Spectral gap of a quantum graph with nine vertices and 15 wires

The wires are CE, CF, DG, DH, EF, HI of length 1; AD, AI, BC, BD, CG, EH, FG of length 2; AB, FI of length 4. The Hamiltonian is −d²/dx², with ψ continuous and outgoing slopes that add up to zero at each vertex, so λ₁ = 0. Bound the gap λ₂. Then enclose the next levels.

Bounds are rounded outwards (lower ones down, upper ones up). Percentages and ratios come from the printed bounds.

No single cut disconnects the graph, so rearrangement compares it with a ring of the same length 28: λ₂ ≥ π²/196 ≥ 0.0503.

From above, take ψ linear on each wire, with A = 12, B = 5, C = −8, D = 2, E = −8, F = −9, G = −5, H = 1, I = 4.

wire | ℓ | ∫ψ′² | ∫ψ | ∫ψ²
AB | 4 | 49/4 | 34 | 916/3
AD | 2 | 50 | 14 | 344/3
AI | 2 | 32 | 16 | 416/3
BC | 2 | 169/2 | −3 | 98/3
BD | 2 | 9/2 | 7 | 26
CE | 1 | 0 | −8 | 64
CF | 1 | 1 | −17/2 | 217/3
CG | 2 | 9/2 | −13 | 86
DG | 1 | 49 | −3/2 | 19/3
DH | 1 | 1 | 3/2 | 7/3
EF | 1 | 1 | −17/2 | 217/3
EH | 2 | 81/2 | −7 | 38
FG | 2 | 8 | −14 | 302/3
FI | 4 | 169/4 | −10 | 244/3
HI | 1 | 9 | 5/2 | 7
all | 28 | 679/2 | 3/2 | 3443/3

With its mean removed, λ₂ ≤ (679/2)/(3443/3 − (3/2)²/28) = 114072/385589 ≤ 0.2959.

On all such functions, ∫ψ′² − 0.27∫ψ² has the diagonal (0.53, 0.53, 2.46, 2.46, 2.14, 2.03, 1.55, 2.14, 1.12) and the off-diagonals −1.045 for ℓ = 1, −0.59 for ℓ = 2 and −0.43 for ℓ = 4. Of its pivots 0.530, 0.181, 0.538, −27.0, 1.80, 0.630, 1.43, 2.09, 0.642, one is negative, so these functions' gap exceeds 0.27. The rest of a general ψ vanishes at the vertices, adds its energy without a cross term, and costs at least π²/16. By Cauchy–Schwarz, 1/λ₂ ≤ 1/0.27 + 16/π², so λ₂ ≥ 0.1877. Dividing the wires into equal elements, the same two arguments give:

length | nodes | lower | upper | width/upper | time
1 | 22 | 0.2419 | 0.2481 | 2.5% | 1 ms
1/2 | 50 | 0.2428 | 0.2444 | 0.65% | 3 ms
1/4 | 106 | 0.24302 | 0.24340 | 0.16% | 6 ms
1/8 | 218 | 0.243074 | 0.243169 | 0.039% | 30 ms

On a wire of length ℓ, a solution of energy k² is fixed by its end values, which allows an exact count. The number of levels below k² is Σ⌊kℓ/π⌋ plus the number of negative Gaussian pivots of the vertex matrix with diagonal Σ cot kℓ and off-diagonals −1/sin kℓ.

Here every kℓ is below π, so only the pivots count.

k | pivots, A to I | count
0.49304 | 0.899, −0.413, 8.53, 13.5, 3.59, 0.818, 0.279, 0.195, 0.044 | 1
0.49305 | 0.899, −0.413, 8.53, 13.5, 3.59, 0.818, 0.277, 0.174, −0.135 | 2

The count alone gives 0.2430884 ≤ λ₂ ≤ 0.2430984, and its lower bound is 4.8 times the first one.

The same count encloses the next levels, here beside Friedlander's lower bound (nπ/56)² and the levels ((n − 1)π/28)² of an interval, which are no bound in general.

n | Friedlander | interval | lower | upper
3 | 0.0283 | 0.0504 | 0.3369 | 0.3370
4 | 0.0503 | 0.113 | 0.5673 | 0.5674
5 | 0.0786 | 0.201 | 0.7375 | 0.7376
6 | 0.113 | 0.315 | 0.8567 | 0.8568
7 | 0.154 | 0.453 | 1.157 | 1.159
8 | 0.201 | 0.617 | 1.246 | 1.248
9 | 0.254 | 0.806 | 1.683 | 1.684
10 | 0.314 | 1.02 | 2.467 | 2.468
11 | 0.380 | 1.26 | 2.467 | 2.468
12 | 0.453 | 1.52 | 2.467 | 2.468